Three strictly correlated electrons in a nanocrystal of 12 cubes

In continuous space, the density ρ is constant on unit cubes, listed with their lowest corners: A (0,2,0) 0.1, B (1,2,0) 0.1, C (0,3,0) 0.1, D (0,0,1) 0.3, E (1,0,1) 0.2, F (0,1,1) 0.2, G (1,1,1) 0.15, H (2,1,1) 0.15, J (0,2,1) 0.15, K (0,0,2) 0.95, L (1,0,2) 0.3, M (0,1,2) 0.3. Pairs at distance d repel with w = 1/d. V is the least mean repulsion of any plan, a joint distribution of the 3 positions with density ρ.

Bounds on V are rounded outwards (lower ones down, upper ones up). Gaps come from the printed numbers.

With ∫rρ = (2.55, 3.3, 5.75) and ∫r²ρ = 21.900, the mean d² of a pair is at most (21.900 − 50.455/3) ≈ 5.082, which would need a fixed centre of mass. As w is falling and convex in d², V ≥ 1.330.

A plan on cell centres becomes a continuous one, with the same distances, when all particles slide together across their cells. This one gives V ≤ 1.915:
probability | cells | d² | repulsion, rounded
0.1 | AKL | 8, 9, 1 | 0.3536 + 0.3333 + 1.0000 = 1.6869
0.1 | BKM | 9, 6, 1 | 0.3333 + 0.4082 + 1.0000 = 1.7415
0.1 | CDK | 10, 13, 1 | 0.3162 + 0.2774 + 1.0000 = 1.5936
0.15 | DGK | 2, 1, 3 | 0.7071 + 1.0000 + 0.5774 = 2.2845
0.05 | DLM | 2, 2, 2 | 0.7071 + 0.7071 + 0.7071 = 2.1213
0.15 | EJK | 5, 2, 5 | 0.4472 + 0.7071 + 0.4472 = 1.6015
0.05 | EKM | 2, 3, 1 | 0.7071 + 0.5774 + 1.0000 = 2.2845
0.05 | FHK | 4, 2, 6 | 0.5000 + 0.7071 + 0.4082 = 1.6153
0.15 | FKL | 2, 3, 1 | 0.7071 + 0.5774 + 1.0000 = 2.2845
0.1 | HKM | 6, 5, 1 | 0.4082 + 0.4472 + 1.0000 = 1.8554

For a lower bound, take any plan and round each coordinate up or down at random, independently and without bias, to a mesh of spacing h. That adds a variance of h²/6 on average, so if w″ ≤ κ the repulsion rises by at most κh²/6 for each pair and axis, or 3κh²/2 in all. Lowering 1/d to (3c² − d²)/(2c³) for d < c makes κ = 2/c³. Whatever the plan, each cell's weight goes equally to its corners, giving node occupations m. So for any potential u on the nodes, the rounded plan costs at least the mesh bound, Σmu + min(repulsion − Σu), minimized over all their configurations. For h = 1 and c = 2.3, with an optimal u rounded:
y = 2, z = 0, x = 0, 1, 2: m = 0.0125, 0.025, 0.0125; u = 0.244, 0.274, 0.213
y = 3, z = 0, x = 0, 1, 2: m = 0.025, 0.0375, 0.0125; u = 0.132, 0.164, 0.129
y = 4, z = 0, x = 0, 1: m = 0.0125, 0.0125; u = 0, 0.02
y = 0, z = 1, x = 0, 1, 2: m = 0.0375, 0.0625, 0.025; u = 0.471, 0.526, 0.395
y = 1, z = 1, x = 0, 1, 2, 3: m = 0.0625, 0.10625, 0.0625, 0.01875; u = 0.553, 0.611, 0.452, 0.248
y = 2, z = 1, x = 0, 1, 2, 3: m = 0.05625, 0.0875, 0.05, 0.01875; u = 0.424, 0.479, 0.363, 0.212
y = 3, z = 1, x = 0, 1, 2: m = 0.04375, 0.05625, 0.0125; u = 0.244, 0.275, 0.214
y = 4, z = 1, x = 0, 1: m = 0.0125, 0.0125; u = 0.069, 0.097
y = 0, z = 2, x = 0, 1, 2: m = 0.15625, 0.21875, 0.0625; u = 0.6, 0.656, 0.499
y = 1, z = 2, x = 0, 1, 2, 3: m = 0.21875, 0.3, 0.1, 0.01875; u = 0.687, 0.77, 0.581, 0.297
y = 2, z = 2, x = 0, 1, 2, 3: m = 0.08125, 0.1, 0.0375, 0.01875; u = 0.553, 0.611, 0.452, 0.249
y = 3, z = 2, x = 0, 1: m = 0.01875, 0.01875; u = 0.301, 0.357
y = 0, z = 3, x = 0, 1, 2: m = 0.11875, 0.15625, 0.0375; u = 0.518, 0.573, 0.441
y = 1, z = 3, x = 0, 1, 2: m = 0.15625, 0.19375, 0.0375; u = 0.6, 0.657, 0.498
y = 2, z = 3, x = 0, 1: m = 0.0375, 0.0375; u = 0.471, 0.526
Rounded down, Σmu is 1.6335 and the minimum is −0.3540, with particles at (2, 0, 1), (1, 2, 2) and (0, 0, 3).

Finer meshes, with upper bounds from sliding plans across cells of side h (the best of which stands for V in gap/V), give
h | nodes | c | mesh bound | 3κh²/2, rounded up | V ≥ | V ≤ | gap/V | time
1 | 45 | 2.3 | 1.279 | 0.247 | 1.032 | 1.915 | 55% | 0.04 s
1/2 | 205 | 1.8 | 1.458 | 0.129 | 1.329 | 1.646 | 20% | 1 s
1/3 | 553 | 1.7 | 1.499 | 0.068 | 1.431 | 1.601 | 11% | 16 s

Averages over the finest plan (uncertified):
one electron in | the others' centre | nearest neighbour
A, around (0.5, 2.5, 0.5) | (0.8, 0.6, 2.4) | 2.5
B, around (1.5, 2.5, 0.5) | (0.6, 0.6, 2.4) | 2.5
C, around (0.5, 3.5, 0.5) | (0.7, 0.7, 2.2) | 3.1
D, around (0.5, 0.5, 1.5) | (1.0, 1.5, 2.1) | 1.4
E, around (1.5, 0.5, 1.5) | (0.4, 1.3, 2.2) | 1.6
F, around (0.5, 1.5, 1.5) | (1.2, 0.7, 2.3) | 1.6
G, around (1.5, 1.5, 1.5) | (0.5, 0.7, 2.3) | 1.8
H, around (2.5, 1.5, 1.5) | (0.5, 0.8, 2.2) | 2.2
J, around (0.5, 2.5, 1.5) | (0.9, 0.5, 2.1) | 2.1
K, around (0.5, 0.5, 2.5) | (1.0, 1.4, 1.7) | 1.4
L, around (1.5, 0.5, 2.5) | (0.5, 1.4, 1.6) | 1.4
M, around (0.5, 1.5, 2.5) | (1.1, 0.8, 1.7) | 1.5